Delsarte–Yudin and Cohn–Woo three-point bounds for 69 particles on the sphere S¹² with the image-screened repulsion 1/r − 1/√(r² + 1.44)

N = 69 classical particles lie on the unit sphere in ℝ¹³, and r is the chord between two. The energy E sums 1/r − 1/√(r² + 1.44) over all 2346 pairs, and E₀ is its minimum.

Bounds are rounded outwards (lower ones down, upper ones up). The percentages that pairs and triples leave or close come from the printed bounds.

Write 1/r − 1/√(r² + 1.44) as f(t), with t = x·y = 1 − r²/2. The zonal polynomials of S¹² are P₁ = t, P₂ = (13t² − 1)/12, P₃ = (5t³ − t)/4, P₄ = (85t⁴ − 30t² + 1)/56, … By the addition theorem, each structure factor S_k = 1 + (2/69) Σ_pairs P_k(t) is a sum of squares. For h = Σ c_k P_k,
E = 2380.5 c₀ − 34.5 h(1) + Σ_pairs (f − h) + 34.5 Σ_(k≥1) c_k S_k,
so E₀ ≥ 2380.5 c₀ − 34.5 h(1) if h ≤ f and c₁, c₂, … ≥ 0.

Where should h touch f? The uniform moments are ⟨t^j⟩ = 0, 1/13, 0, 1/65, … If S₁ to S_m vanished, a particle's 68 partners would have Σ t^j = 69⟨t^j⟩ − 1 = −1, 56/13, −1, 4/65, … up to j = m. Rule m, the Gauss or Radau quadrature for these sums, puts w partners at each root t of a polynomial. As f's derivatives are nonnegative, its Hermite interpolant there is an h ≤ f. Each has c_k ≥ 0, and proves E₀ ≥ 34.5 Σ w f. The last column is the rule's own 1 + Σ w P_(m+1)(t), which no real configuration can make negative. All entries are calculated from the unrounded t and w.
m | polynomial | t (w) | f(t) | lower bound | S_(m+1)
1 | 68t + 1 | −0.015 (68) | 0.1651 | 387.3 | −4.7
2 | (t + 1)(871t − 43) | −1 (4.15), 0.049 (63.85) | 0.07125, 0.1782 | 402.6 | −3.9
3 | 715t² + 156t − 43 | −0.377 (22.04), 0.159 (45.96) | 0.1142, 0.2052 | 412.199 | 0.63
At m = 4 the rule needs w = −0.99 at t = −1. Rule 3 has S₅ = 1.6, S₆ = 1.1, S₇ = 0.73, S₈ = 0.96, S₉ = 1.1, and nothing negative up to k = 16, so by duality those degrees add nothing.

For an explicit h of degree 3, round the nodes to −0.4, −0.4, 0.15, 0.15 (doubled where h is tangent). Calculated unrounded and shown to 6 decimals, f's divided differences are
order 0: 0.111971, 0.111971, 0.202632, 0.202632
order 1: 0.098895, 0.164838, 0.271432
order 2: 0.119896, 0.193807
order 3: 0.134384
h = 0.111971 + 0.098895(t + 0.4) + 0.119896(t + 0.4)² + 0.134384(t + 0.4)²(t − 0.15)
= 0.167488 + 0.200188t + 0.207246t² + 0.134384t³
= 0.18343 + 0.227064 P₁ + 0.191304 P₂ + 0.107507 P₃.
Here f − h = (t + 0.4)²(t − 0.15)² f⁽⁴⁾(ξ)/24 ≥ 0, h(1) = 0.709305 and E₀ ≥ 412.18.

Could real particles follow rule 3? Call its shells A, B. The polynomials ℓ_a = Σ ℓ_ak P_k that are 1 on shell a and 0 on the others are 0.2968 − 1.8629 P₁, 0.7032 + 1.8629 P₁. Sums of their products would be uniform averages, so a pair in shell c, at t, would carry 69 Σ ℓ_ak ℓ_bk P_k(t)/n_k − ℓ_a(1)δ_bc − ℓ_b(1)δ_ac triangles with the other sides a and b, where n_k = 1, 13 counts harmonics. The table uses the unrounded t and ℓ.
ab on c | Gram determinant | count
AA on A | 0.465 | 2.256
AB on A | 0.735 | 18.787
BB on A | 0.788 | 27.169
AA on B | 0.735 | 9.012
AB on B | 0.788 | 13.032
BB on B | 0.932 | 31.924
The counts aren't all integers. About one particle, each of its B partners would see others at azimuthal cosines −0.413 (×13.032), 0.137 (×31.924), so (from the unrounded values) their structure factors on S¹¹ would start 0, 0, 0.21, 0.89, 1.52, 1.02.

For three distinct particles x, y, z let u = x·y, v = x·z, p = y·z − uv and q = (1 − u²)(1 − v²). The zonal polynomials of the azimuths about x become Q₀ = 1, Q₁ = p, Q₂ = (12p² − q)/11, Q₃ = (14p³ − 3pq)/11, Q₄ = (224p⁴ − 84p²q + 3q²)/143, Q₅ = (288p⁵ − 160p³q + 15pq²)/143, … Averaged over triples, M_k[i, j] = 67⟨u^i v^j Q_k⟩ + ⟨u^(i+j) (1 − u²)^k⟩ is positive semidefinite, by the same addition theorem, and the Gram determinant requires q ≥ p². A semidefinite program adds this up to total degree D, and interval arithmetic verifies its bound.
D | moments | nearest shells t (w) with w > 0.06, uncertified | lower bound | seconds
6 | 22 | −0.38 (22), 0.16 (46) | no gain | 0.3
8 | 40 | −0.38 (22), 0.16 (46) | no gain | 0.4
10 | 66 | −0.38 (22), 0.16 (46) | no gain | 0.8
12 | 101 | −0.38 (22), 0.16 (46) | no gain | 2.0

The best of 997 numerical descents has, numerically, 31 kinds of site, with t from −0.529 to 0.302. Its verified energy gives 412.199 ≤ E₀ ≤ 412.664. Random positions average 438.46, so the correlation energy (the amount that the upper bound saves) is 25.80. Pairs alone leave 1.8% of the correlation energy. Triples close 0% of that at D = 6, 0% at D = 8, 0% at D = 10 and 0% at D = 12, leaving 1.8%.